Width of the third band of the optical superlattice 2.5 cos 2x + 2 cos 4x − 3 cos 10x

An atom on the infinite line has H = −d²/dx² + V with V = 2.5 cos 2x + 2 cos 4x − 3 cos 10x, of period π, in recoil units. Bound the width of band 3, counting the lowest as 1.

Bounds are rounded outwards (lower ones down, upper ones up). Percentages, and bounds on the width for this V, come from the printed numbers.

V is even, so by Floquet theory gap n lies between the levels aₙ and bₙ that grow out of cos nx and sin nx. Band 3 runs from max(a₂, b₂) to min(a₃, b₃), and bounding all four as below shows that these are a₂ and b₃. Subdividing the period proves V ≥ v = −4.45, against −7.5 from the amplitudes alone.

a₂ is the second level among 1, cos 2x, cos 4x, …, where
V × 1 = 2.5 cos 2x + 2 cos 4x − 3 cos 10x
V cos 2x = 1.25 + cos 2x + 1.25 cos 4x + cos 6x − 1.5 cos 8x − 1.5 cos 12x
V cos 4x = 1 + 1.25 cos 2x − 0.25 cos 6x + cos 8x − 1.5 cos 14x
Twice the mean of f(H − E)g, for f and g up to cos 4x, is the matrix

  [−2E, 2.5, 2]
  [2.5, 5 − E, 1.25]
  [2, 1.25, 16 − E]

At E = 5.32 its pivots in Gaussian elimination (exact in sign) are −10.6, 0.267 and −0.00642. As two are negative, min–max gives a₂ < 5.32. On the omitted waves H − E ≥ q² + v − E, where q ≥ 6 is the wave number. So the Schur complement is at least the matrix minus Σ uuᵀ/(q² + v − E), with u each wave's column of couplings. For the lower bound take E = 5.21:

omitted | u | denominator
cos 6x | (0, 1, −0.25) | 36 − 4.45 − 5.21 = 26.34
cos 8x | (0, −1.5, 1) | 64 − 4.45 − 5.21 = 54.34
cos 10x | (−3, 0, 0) | 100 − 4.45 − 5.21 = 90.34
cos 12x | (0, −1.5, 0) | 144 − 4.45 − 5.21 = 134.34
cos 14x | (0, 0, −1.5) | 196 − 4.45 − 5.21 = 186.34

The entries that change are
(1, 1): −10.42 − 9/90.34 ≈ −10.5196
(2, 2): −0.21 − 1/26.34 − 2.25/54.34 − 2.25/134.34 ≈ −0.3061
(2, 3): 1.25 + 0.25/26.34 + 1.5/54.34 ≈ 1.2871
(3, 3): 10.79 − 0.0625/26.34 − 1/54.34 − 2.25/186.34 ≈ 10.7571

The pivots become −10.5, 0.288 and 0.353. As only one is negative, a₂ ≥ 5.21.

b₃ is the second level among sin x, sin 3x, sin 5x, …, where
V sin x = −1.25 sin x + 0.25 sin 3x + sin 5x + 1.5 sin 9x − 1.5 sin 11x
V sin 3x = 0.25 sin x + 1.25 sin 5x + 2.5 sin 7x − 1.5 sin 13x
V sin 5x = sin x + 1.25 sin 3x + 1.5 sin 5x + 1.25 sin 7x + sin 9x − 1.5 sin 15x
Up to sin 5x the matrix is

  [−0.25 − E, 0.25, 1]
  [0.25, 9 − E, 1.25]
  [1, 1.25, 26.5 − E]

At E = 8.92 its pivots are −9.17, 0.0868 and −1.10. As two are negative, b₃ < 8.92. For the lower bound take E = 8.73:

omitted | u | denominator
sin 7x | (0, 2.5, 1.25) | 49 − 4.45 − 8.73 = 35.82
sin 9x | (1.5, 0, 1) | 81 − 4.45 − 8.73 = 67.82
sin 11x | (−1.5, 0, 0) | 121 − 4.45 − 8.73 = 107.82
sin 13x | (0, −1.5, 0) | 169 − 4.45 − 8.73 = 155.82
sin 15x | (0, 0, −1.5) | 225 − 4.45 − 8.73 = 211.82

The entries that change are
(1, 1): −8.98 − 2.25/67.82 − 2.25/107.82 ≈ −9.0340
(1, 3): 1 − 1.5/67.82 ≈ 0.9779
(2, 2): 0.27 − 6.25/35.82 − 2.25/155.82 ≈ 0.0811
(2, 3): 1.25 − 3.125/35.82 ≈ 1.1628
(3, 3): 17.77 − 1.5625/35.82 − 1/67.82 − 2.25/211.82 ≈ 17.7010

The pivots become −9.03, 0.0880 and 1.72. As only one is negative, b₃ ≥ 8.73.

So 3.41 ≤ b₃ − a₂ ≤ 3.71. With other numbers of waves in each sector:

waves | a₂ | b₃ | uncertainty/width | time
2 | [5.07, 5.57] | [8.68, 9.01] | 24% | 2 ms
3 | [5.21, 5.32] | [8.73, 8.92] | 8.5% | 2 ms
4 | [5.220, 5.289] | [8.756, 8.771] | 2.4% | 2 ms
5 | [5.225, 5.244] | [8.756, 8.771] | 0.96% | 2 ms
6 | [5.225, 5.241] | [8.756, 8.771] | 0.88% | 2 ms
7 | [5.22607, 5.22642] | [8.756456, 8.756553] | 0.013% | 2 ms
8 | [5.226081, 5.226102] | [8.756458, 8.756494] | 0.0016% | 2 ms
9 | [5.2260816, 5.2260881] | [8.75645865, 8.75645907] | 0.00020% | 2 ms

The width therefore lies in [3.53037055, 3.53037747], about 71% of the free value 9 − 4.

A band's Wannier function is centred on x = 0 if its two edges have the same parity, and on π/2 otherwise (Kohn, Zak). Certified with up to 24 waves, and rounded outwards:

band | bottom | top | centre
1 | a₀ ≥ −0.67 | b₁ ≤ −0.33 | π/2
2 | a₁ ≥ 1.50 | b₂ ≤ 2.82 | π/2
3 | a₂ ≥ 5.22 | b₃ ≤ 8.76 | π/2
4 | a₃ ≥ 9.49 | b₄ ≤ 15.70 | π/2
5 | a₄ ≥ 16.27 | a₅ ≤ 23.60 | 0

Changing one amplitude:

amplitude of cos 10x | width of band 3
3 | [3.60, 3.61]
0 | [3.58, 3.59]
−1.5 | [3.56, 3.57]
−3 | [3.53, 3.54]
−6 | [3.44, 3.45]
−9 | [3.32, 3.33]